The second electron miniband of a CdTe/CdMgTe superlattice with six layers in 14 nm

At zero in-plane momentum, an electron's envelope u(z) has H = −(d/dz) p (d/dz) + V, with p = (38.1/m) meV nm² for a relative mass m. These model layers repeat without end:

layer | material | d (nm) | V (meV) | m
1 | Cd0.7Mg0.3Te | 1 | 360 | 0.12
2 | CdTe | 2.5 | 0 | 0.1
3 | Cd0.7Mg0.3Te | 1.5 | 360 | 0.12
4 | CdTe | 4 | 0 | 0.1
5 | Cd0.7Mg0.3Te | 2 | 360 | 0.12
6 | CdTe | 3 | 0 | 0.1

Enclose miniband 2 for all Bloch vectors, in meV.

All bounds are rounded outwards (lower ones down, upper ones up). Widths, gaps and percentages come from the printed bounds.

A free (Neumann) cut lets u jump, so it can only lower the levels. A hard (Dirichlet) one forces u = 0, and can only raise them. Neither leaves any dependence on the Bloch vector. Cutting all six interfaces leaves boxes with levels V + p(jπ/d)², from j = 0 if free and j = 1 if hard. Here p ≈ 317.50, 381.00, 317.50, 381.00, 317.50, 381.00 and pπ²/d² ≈ 3133.6, 601.65, 1392.7, 235.02, 783.40, 417.81. Rounded outwards, the free levels start 0, 0, 0 and the hard ones 236, 418, 602.

Cutting through the middles of layers 1, 3 and 5 leaves three wells.

between layers | lowest free levels ≥ | lowest hard levels ≤
1 and 3 | 99.4 | 262.4
3 and 5 | 73.7, 289.6 | 118.6, 475.3
5 and 1 | 89.6, 388.3 | 191.5, 766.0

Sorted, these put miniband 2 in [89.6, 191.5] and miniband 3 above 99.4, which doesn't separate them.

Each level is certified by a count. A layer's solution with end values u and w gives ⟨H − E⟩ = a(u² + w²) − 2buw, where q = √(|E − V|/p), a = pq cot qd and b = pq/sin qd (hyperbolic if E < V). Adding these forms gives an exact Schur complement, a cyclic matrix in which neighbouring interfaces couple by −b (the last by +b if u is antiperiodic). So the levels below E number Σ ⌊qd/π⌋, over layers with E > V, plus that matrix's negative pivots (Wittrick–Williams).

By Floquet theory the bottom of miniband 2 is the second antiperiodic level. At E = 106.4, with p and q unrounded in the later columns:

layer | E − V | q | qd | a | b
1 | −253.6 | 0.8937 | 0.894 | 397.849 | 278.865
2 | 106.4 | 0.5285 | 1.321 | 51.338 | 207.783
3 | −253.6 | 0.8937 | 1.341 | 325.479 | 159.433
4 | 106.4 | 0.5285 | 2.114 | −121.520 | 235.171
5 | −253.6 | 0.8937 | 1.787 | 300.116 | 97.733
6 | 106.4 | 0.5285 | 1.585 | −2.934 | 201.363

From the interface before layer 1, the diagonal is 394.915, 449.187, 376.817, 203.959, 178.596, 297.182 and the corner entry 201.363. These rounded entries have pivots 395, 252, 206, 80.4, −510, 0.46, of the same signs as the exact ones, so the count is 0 + 1 = 1 and the bottom is above 106.4.

The top of miniband 2 is the second periodic level. At E = 120.6:

layer | E − V | q | qd | a | b
1 | −239.4 | 0.8683 | 0.868 | 393.56 | 280.85
2 | 120.6 | 0.5626 | 1.407 | 35.53 | 217.28
3 | −239.4 | 0.8683 | 1.303 | 319.70 | 161.86
4 | 120.6 | 0.5626 | 2.250 | −173.22 | 275.60
5 | −239.4 | 0.8683 | 1.737 | 293.35 | 100.21
6 | 120.6 | 0.5626 | 1.688 | −25.21 | 215.83

From the interface before layer 1, the diagonal is 368.35, 429.09, 355.23, 146.48, 120.13, 268.14 and the corner entry −215.83. These rounded entries have pivots 368, 215, 136, −46.7, 1746, −1.6, of the same signs as the exact ones, so the count is 0 + 2 = 2 and the top is below 120.6.

Bisecting on the same count gives the levels for each choice of cut:

cut at | bottom ≥ | top ≤ | excess over the last row's width | time
every interface | 0 | 418 | 2867% | –
every barrier | 89.6 | 191.5 | 623% | 0.3 s
middle of layer 1 only | 102.3 | 167.9 | 366% | 89 ms on average
middle of layer 2 only | 98.5 | 133.5 | 148% | –
middle of layer 3 only | 101.2 | 120.7 | 38% | –
middle of layer 4 only | 89.9 | 181.7 | 552% | –
middle of layer 5 only | 102.6 | 121.2 | 32% | –
middle of layer 6 only | 101.2 | 158.9 | 310% | –
no cut | 106.43 | 120.52 | – | 78 ms

The free cut in layer 3 loses about 5.2 at the bottom. Adding γu² just after it and subtracting γu² just before it changes nothing in the uncut crystal, but makes the bound 105.63 at γ = −150, 106.43 at γ = −300 and 105.32 at γ = −600 meV nm. These γ are chosen from the uncut crystal's edge state, as about half, once and twice its p(du/dz)/u ≈ −300 there.

With no cut, the bottom is also at most 106.44 and the top at least 120.51, so the width lies in [14.07, 14.09]. Miniband 1 ends in [89.20, 89.21], so the gap below lies in [17.22, 17.24]. Miniband 3 starts in [183.30, 183.31], so the gap above lies in [62.78, 62.80].